When does a Dirac level dive? Critical couplings of the softened Coulomb field (r + 4)/(r² + 4r + 16)

In the continuum in three dimensions (ħ = c = 1, unit mass), the radial Dirac equations are G′ + κG/r = (1 + E − V)F and F′ − κF/r = (1 − E + V)G. Here V = −ζf, with f = (r + 4)/(r² + 4r + 16). For κ = −1, 1 and −2, bound the ζ at which the lowest level reaches the lower continuum, E = −1. Errors are relative to that ζ.

Bounds are rounded outwards (lower ones down, upper ones up). Errors come from the printed numbers.

At E = −1, eliminating F leaves the form ∫[(G′ + κG/r)²/(ζf) + (2 − ζf)G²] dr, which is positive until the level dives. Completing the square with any y(r) gives ζ ≥ inf L, where L = (2 + y′ − 2κy/r)/((1 + y²)f). Setting the form to zero for a trial G, with averages in G², gives ζ ≤ (1 + √(1 + PK))/P, with P = ⟨f⟩ and K = ⟨(G′/G + κ/r)²/f⟩. From a simple start, and with coefficients from convex optimization, each step adds the term that does best and can be rounded and proved in interval arithmetic, with near ties going to the shorter formula. A few of the others, picked by rank, are compared with it, using unrounded and uncertified optima. The tables give L at a few radii, the lower bound's error, and the time to round and prove it. Errors are measured from the middle of a validated node count's interval.

Take κ = −1.
1. With y = 0.3, L = (2 + 0.6/r)/(1.09f) ≥ 9.7, tightest at r ≈ 1.5.
2. Adding r/√(25 + r²) removes 98% of the error. That gain would be 99.7% as large with ln(1 + 0.2r) and 44% with 1/(1 + r). With y = 0.005 + 0.953r/√(25 + r²), y′ + 2y/r = 0.01/r + 0.953(75 + 2r²)/(25 + r²)^(3/2) and L ≥ 10.38, tightest at r ≈ 0.73 and 2.3.
3. Adding ln(1 + 0.2r) removes 43% of the error. That gain would be 66% as large with r/(25 + r²) and 4.1% with r/(4 + r²). The constant drops out. With y = 0.55r/√(25 + r²) + 0.461 ln(1 + 0.2r), y′ + 2y/r = 0.55(75 + 2r²)/(25 + r²)^(3/2) + 0.461(2 ln(1 + 0.2r)/r + 1/(5 + r)) and L ≥ 10.387, tightest at r ≈ 0.80 and 2.1.
4. Adding r e^(−r) removes 92% of the error. That gain would be 98% as large with r/(1 + r) and 4.8% with r/√(0.01 + r²). With y = −0.03r/√(25 + r²) + 1.123 ln(1 + 0.2r) − 0.0163r e^(−r), y′ + 2y/r = −0.03(75 + 2r²)/(25 + r²)^(3/2) + 1.123(2 ln(1 + 0.2r)/r + 1/(5 + r)) + 0.0163(r − 3)e^(−r) and L ≥ 10.39556, tightest at r ≈ 1.2 and 3.0.
A node count gives 10.396268 < ζ < 10.396269.
step | L(0.4) | L(0.97) | L(1.7) | L(2.7) | L(4) | error | time
1 | 12.96 | 10.06 | 9.73 | 10.37 | 11.83 | 6.7% | 10 ms
2 | 10.401 | 10.384 | 10.387 | 10.386 | 10.545 | 0.16% | 70 ms
3 | 10.3929 | 10.3877 | 10.3881 | 10.3941 | 10.500 | 0.089% | 0.1 s
4 | 10.40344 | 10.39580 | 10.39592 | 10.39572 | 10.39682 | 0.0068% | 0.1 s
G = r e^(−0.77r) has P ≈ 0.215254 and K = ⟨0.77²/f⟩ ≈ 2.80124, so ζ ≤ 10.53 (1.3%). G = r e^(−0.19r²) has P ≈ 0.218012 and K = ⟨(0.38r)²/f⟩ ≈ 2.82839, so ζ ≤ 10.419 (0.22%).

Take κ = 1.
1. With y = −0.3, L = (2 + 0.6/r)/(1.09f) ≥ 9.7, tightest at r ≈ 1.5.
2. Adding 1/√r removes 96% of the error. That gain would be 97% as large with 1/(0.5 + r). With y = 1.26 − 2.126/√r, y′ − 2y/r = −2.52/r + 5.315/r^(3/2) and L ≥ 11.508, tightest at r ≈ 0.99 and 2.6.
3. Adding 1/(0.5 + r) removes 59% of the error. That gain would be 99% as large with r/(0.25 + r²). With y = 2 − 4.85/√r + 2.973/(0.5 + r), y′ − 2y/r = −4/r + 12.125/r^(3/2) − 11.892(1 + 3r)/(r(1 + 2r)²) and L ≥ 11.552, tightest at r ≈ 1.4 and 3.2.
A node count gives 11.58229 < ζ < 11.58230.
step | L(0.5) | L(1.3) | L(2.1) | L(3.2) | L(5) | error | time
1 | 11.9 | 9.8 | 9.9 | 10.9 | 13.2 | 16% | 10 ms
2 | 12.008 | 11.535 | 11.533 | 11.550 | 12.196 | 0.64% | 70 ms
3 | 11.953 | 11.553 | 11.569 | 11.553 | 11.732 | 0.26% | 0.1 s
G = r² e^(−0.99r) has P ≈ 0.201868 and K = ⟨(3/r − 0.99)²/f⟩ ≈ 4.16737, so ζ ≤ 11.676 (0.81%). G = r³ e^(−1.4r) has P ≈ 0.202203 and K = ⟨(4/r − 1.4)²/f⟩ ≈ 3.98333, so ζ ≤ 11.5907 (0.073%).

Take κ = −2.
1. With y = 0.4, L = (2 + 1.6/r)/(1.16f) ≥ 11.23, tightest at r ≈ 2.2.
2. Adding r/(100 + r²) removes 98% of the error. That gain would be 99% as large with ln(1 + 0.2r). With y = 0.023 + 17.09r/(100 + r²), y′ + 4y/r = 0.092/r + 17.09(500 + 3r²)/(100 + r²)² and L ≥ 11.852, tightest at r ≈ 1.5 and 3.4.
3. Adding ln(1 + 0.2r) removes 76% of the error. That gain would be 66% as large with r/(10 + r). The constant drops out. With y = 5r/(100 + r²) + 0.7587 ln(1 + 0.2r), y′ + 4y/r = 5(500 + 3r²)/(100 + r²)² + 0.7587(4 ln(1 + 0.2r)/r + 1/(5 + r)) and L ≥ 11.861, tightest at r ≈ 1.7 and 3.2.
A node count gives 11.86383 < ζ < 11.86384.
step | L(0.8) | L(1.5) | L(2.3) | L(3.3) | L(5) | error | time
1 | 14.25 | 11.66 | 11.25 | 11.76 | 13.56 | 5.3% | 10 ms
2 | 11.941 | 11.853 | 11.859 | 11.853 | 11.968 | 0.10% | 80 ms
3 | 11.8829 | 11.8616 | 11.8617 | 11.8611 | 11.8987 | 0.024% | 70 ms
G = r² e^(−0.99r) has P ≈ 0.201868 and K = ⟨0.99²/f⟩ ≈ 4.94576, so ζ ≤ 11.957 (0.79%). G = r³ e^(−1.4r) has P ≈ 0.202203 and K = ⟨(1/r − 1.4)²/f⟩ ≈ 4.75548, so ζ ≤ 11.8721 (0.070%).

The local and trial bounds alone prove that κ = −1 dives before κ = 1, and prove that κ = 1 dives before κ = −2.